Single positivity conditions for spinless fermions on a wheel with five spokes

The c are fermion operators, and n = c†c. There are N particles. Enclose the lowest eigenvalue E₀ of
  H = 2n₁n₂ + 2n₁n₅ + 2n₁n₆ + 2n₂n₃ + 2n₂n₆ + 2n₃n₄ + 2n₃n₆ + 2n₄n₅ + 2n₄n₆ + 2n₅n₆ + (c†₁c₂ + c†₁c₅ − c†₁c₆ + c†₂c₃ − c†₂c₆ + c†₃c₄ − c†₃c₆ + c†₄c₅ − c†₄c₆ − c†₅c₆ + h.c.); N = 2

Bounds are rounded outwards (lower ones down, upper ones up). Percentages come from the rounded numbers as printed.

H is unchanged by complex conjugation and the site permutations (1 2 3 4 5) and (1 2)(3 5). Average the ground state over the group that these generate, and write ≃ between operators that then have equal means. Then H ≃ 10c†₁c₂ − 10c†₁c₆ + 10n₁n₂ + 10n₁n₆. The aim is to write this as a constant plus positive multiples of operators P with ⟨P⟩ ≥ 0. Below, |A|² is A†A. The standard conditions D, Q and G are A†A for A made of cc, c†c† and c†c, while T1 and T2 are A†A + AA† for ccc and c†cc.

With inequalities on single sites and bonds, the operators are
  P₁ = 2 − Σn ≃ 2 − 5n₁ − n₆ (mean 0)
  P₂ = n₁n₂ (D)
  P₃ = |n₁(1 − n₂) + c†₁c₂|² = n₁ + n₂ − 2n₁n₂ + (c†₁c₂ + h.c.) ≃ 2n₁ + 2c†₁c₂ − 2n₁n₂
  P₄ = n₁n₆ (D)
  P₅ = |n₁(1 − n₆) − c†₁c₆|² = n₁ + n₆ − 2n₁n₆ − (c†₁c₆ + h.c.) ≃ n₁ + n₆ − 2c†₁c₆ − 2n₁n₆
  P₆ = |2n₁(1 − n₆) − c†₁c₆|² = 4n₁ + n₆ − 5n₁n₆ − (2c†₁c₆ + h.c.) ≃ 4n₁ + n₆ − 4c†₁c₆ − 5n₁n₆
Then 7H ≃ 25P₁ + 140P₂ + 35P₃ + 150P₄ + 15P₅ + 10P₆ − 50, so E₀ ≥ −50/7 ≥ −7.1429.

Allowing triangles too, the new operators are
  P₇ = |c₁ + c₂ − c₆|² = n₁ + n₂ + n₆ + (c†₁c₂ − c†₁c₆ − c†₂c₆ + h.c.) ≃ 2n₁ + n₆ + 2c†₁c₂ − 4c†₁c₆
  P₈ = |2c₁ + 2c₂ − c₆|² = 4n₁ + 4n₂ + n₆ + (4c†₁c₂ − 2c†₁c₆ − 2c†₂c₆ + h.c.) ≃ 8n₁ + n₆ + 8c†₁c₂ − 8c†₁c₆
Then 2H ≃ 4P₁ + 26P₂ + 3P₃ + 20P₄ + 3P₇ + P₈ − 8, so E₀ ≥ −4.

For an upper bound, take the state (unnormalized; a ket lists its sites' occupations, and its own creation operators stand in the order of those sites):
  2|110000⟩ − 5|101000⟩ + 5|100100⟩ − 2|100010⟩ + 2|011000⟩ − 5|010100⟩ + 5|010010⟩ + 2|001100⟩ − 5|001010⟩ + 2|000110⟩ on sites 1, 2, 3, 4, 5 and 6, with ⟨c†₁c₂⟩ = ⟨c†₁c₅⟩ = ⟨c†₂c₃⟩ = ⟨c†₃c₄⟩ = ⟨c†₄c₅⟩ = −9/29, ⟨c†₁c₆⟩ = ⟨c†₂c₆⟩ = ⟨c†₃c₆⟩ = ⟨c†₄c₆⟩ = ⟨c†₅c₆⟩ = ⟨n₁n₆⟩ = ⟨n₂n₆⟩ = ⟨n₃n₆⟩ = ⟨n₄n₆⟩ = ⟨n₅n₆⟩ = 0, ⟨n₁n₂⟩ = ⟨n₁n₅⟩ = ⟨n₂n₃⟩ = ⟨n₃n₄⟩ = ⟨n₄n₅⟩ = 4/145
This gives 10·(−9/29) = −90/29 from the hopping and 10·(4/145) = 8/29 from the interaction. So ⟨H⟩ = −82/29 ≤ −2.8275.

Hence −4 ≤ E₀ ≤ −2.8275, a gap of 38% of the energy that the trial state gains by hopping (3.103). Numerically (uncertified) E₀ ≈ −2.8284, so the lower bound has over 99% of the slack.